Weighted clusters for the mixed-spin (1, 1/2) Heisenberg model on the anisotropic kagome lattice, J = (0.5, 1)

Spins 1 (A sites) and 1/2 (B sites) sit on the infinite anisotropic kagome lattice. Its 2D cell has three sites (A, B1, B2), and B1(0,1) is B1 shifted by (0,1) cells. Each cell's six bonds form two symmetry classes:
class 1, J₁ = 0.5: A–B1, A–B1(0,1), A–B2, A–B2(−1,1) (making a connected net)
class 2, J₂ = 1: B1–B2, B1–B2(−1,0) (making chains)
H = Σ J Sᵢ·Sⱼ counts each bond once, with ħ = 1. Bound the ground-state energy per site, e.

Bounds are rounded outwards (lower ones down, upper ones up), and a tiny safety margin can shift even round values. Gaps and percentages come from the printed numbers.

Let c₁, c₂ be the means of ⟨S·S⟩ over each class. Then e = (2/3)c₁ + (2/3)c₂. Adding angular momenta shows 2c₁ + 2c₂ ≥ −2 on a four-arm star (B1, B2, B2(−1,0), A, A(0,−1)). Multiplying by 1/3 gives e ≥ −0.6667.

Any state bounds e from above. These repeat a unit along the given cell vectors, perhaps with commuting or disjoint gates on top, so that interval arithmetic can evaluate them on the infinite lattice.
optimized unit | repeated by | e ≤
three unentangled spins | (1,0) (0,1) | −0.25 + 10⁻⁶
three spins with 6 commuting gates exp(−iθSᶻSᶻ), one a bond, in local axes | (1,0) (0,1) | −0.3502
one 12-site cluster | (2,0) (1,−2) | −0.3565
two 12-site clusters joined by two 4-site and three 3-site gates | (2,0) (2,−4) | −0.3774

For Anderson's cluster bound, spread one cell's total couplings, 2 for c₁ and 2 for c₂, over the matching terms in a cluster, to make an operator W. Averaged over its symmetry copies, ⟨W⟩ = 3e in the ground state, so e ≥ λ/3 for its lowest eigenvalue λ. The weights can be tuned, and other terms added with weights that cancel over equivalent places, since neither changes that average. These are six of 50 clusters tried with tuned weights, each the best trade-off of bound and simplicity in its size range, except VI, picked as a weaker contrast:
I, a triangle: A, B1, B2
II, B1 with its four neighbours: B1, A, A(0,−1), B2, B2(−1,0)
III, a triangle with its six neighbours: A, B1, B2, A(0,−1), A(1,−1), B1(1,0), B2(−1,0), B1(0,1), B2(−1,1)
IV, A with its four neighbours and six further sites: A, B1, B2, B1(0,1), B2(−1,1), B1(−1,1), A(−1,1), B1(1,0), A(1,−1), B2(−1,0), A(0,−1)
V, A with its four neighbours and eight further sites: A, B1, B2, B1(0,1), B2(−1,1), B1(1,0), B2(−1,0), B2(0,1), B1(−1,1), A(0,1), A(0,−1), A(1,−1), A(−1,1)
VI, A with its four neighbours and eight further sites: A, B1, B2, B1(0,1), B2(−1,1), B1(1,0), B2(−1,0), B2(0,1), B1(−1,1), B1(−1,0), B2(1,0), B1(1,1), B2(−2,1)

The table has certified lower bounds on e, with the number of free weights in brackets. The gap is from a row's best bound to the best trial state's energy, relative to that energy's magnitude, 0.3774.
cluster | sites | bonds by class | equal weights | tuned weights | added pair terms | added four-site terms | gap | seconds
I | 3 | 2+1 | −0.5001 | none free | none free | not run | 33% | <0.1
II | 5 | 4+2 | −0.4705 | −0.4360 (1) | none free | none free | 16% | <0.1
III | 9 | 8+4 | −0.4649 | −0.4217 (5) | −0.4216 (6) | −0.4193 (15) | 11% | 0.4
IV | 11 | 10+5 | −0.4517 | −0.4197 (13) | −0.4187 (39) | not run | 11% | 6
V | 13 | 12+6 | −0.4458 | −0.4154 (3) | −0.4154 (6) | not run | 10% | 9
VI | 13 | 4+10 | −0.6993 | −0.4817 (2) | −0.4793 (8) | not run | 27% | 1
On V, tuned weights close 44% of the gap from −0.4458 and added pair terms none. The 11 sites of IV beat the 13 of VI by 0.0606.

Number the sites of V from 1 to 13. Each row's terms share its weight evenly.
for | terms | equal weight | mean in a ground state of that W | tuned weight
c₁ | 1–2, 1–3, 1–4, 1–5 | 2/3 | −0.365 | 1.08
c₁ | 2–11, 3–12, 4–10, 5–13 | 2/3 | −0.431 | 0.61
c₁ | 6–12, 7–11, 8–10, 9–13 | 2/3 | −0.912 | 0.31
c₂ | 2–3, 4–5 | 2/3 | −0.270 | 1.04
c₂ | 2–7, 3–6, 4–8, 5–9 | 4/3 | −0.014 | 0.96
Equal weights let c₁ be −0.912 on 6–12 but −0.365 on the equivalent 1–2. Tuning gives these two terms the weights 0.078 and 0.27, and both means become −0.371 in a mixture of the tuned W's lowest states. For total Sᶻ = 1, 2, 3, 4, 5, W's lowest levels are −1.2466, −1.2466, −1.2466, −1.2401, −1.2342, and no other sector goes below the least of them. With these rounded weights, interval Cholesky factorization proves W ≥ −1.2467, so e ≥ −0.4156. The table's −0.4154 comes from a separate certificate, with the weights tuned to seven decimals.

The best lower bound is the table's entry for V with tuned weights, whose certificate isn't printed. So −0.4154 ≤ e ≤ −0.3774, which is 0.1274 to 0.1654 below the unentangled state's −0.25. Diagonalizing 15 sites with periods (2,1) (1,−2) gives an uncertified −0.4015.
uncertified mean | optimum of cluster V | best trial state | difference × coefficient in e
c₁ | −0.3738 | −0.3376 | 0.0241
c₂ | −0.2492 | −0.2285 | 0.0138
The last column adds up to 0.0379, which differs from cluster V's gap of 0.0380 owing to rounding.

Retuning cluster IV, without added terms, at other values of J₁ gives these bounds, beside its uncertified means:
J₁ | e ≥ | c₁ | c₂
−0.1 | −0.3355 | 0.03 | −0.50
0.1 | −0.3357 | −0.04 | −0.50
0.3 | −0.3575 | −0.14 | −0.45
0.7 | −0.5592 | −0.61 | 0.01
0.9 | −0.7297 | −0.66 | 0.10
1.3 | −1.0959 | −0.70 | 0.17
Used as a trial state at another J₁, the original ground state has energy e + ((4/3)c₁)(J₁ − 0.5), which can't be below that row's bound. Since e ≤ −0.3774, J₁ = 0.9 gives c₁ ≥ (−0.7297 + 0.3774)/(8/15) ≥ −0.661 and J₁ = 0.1 gives c₁ ≤ (−0.3357 + 0.3774)/(−8/15) ≤ −0.078.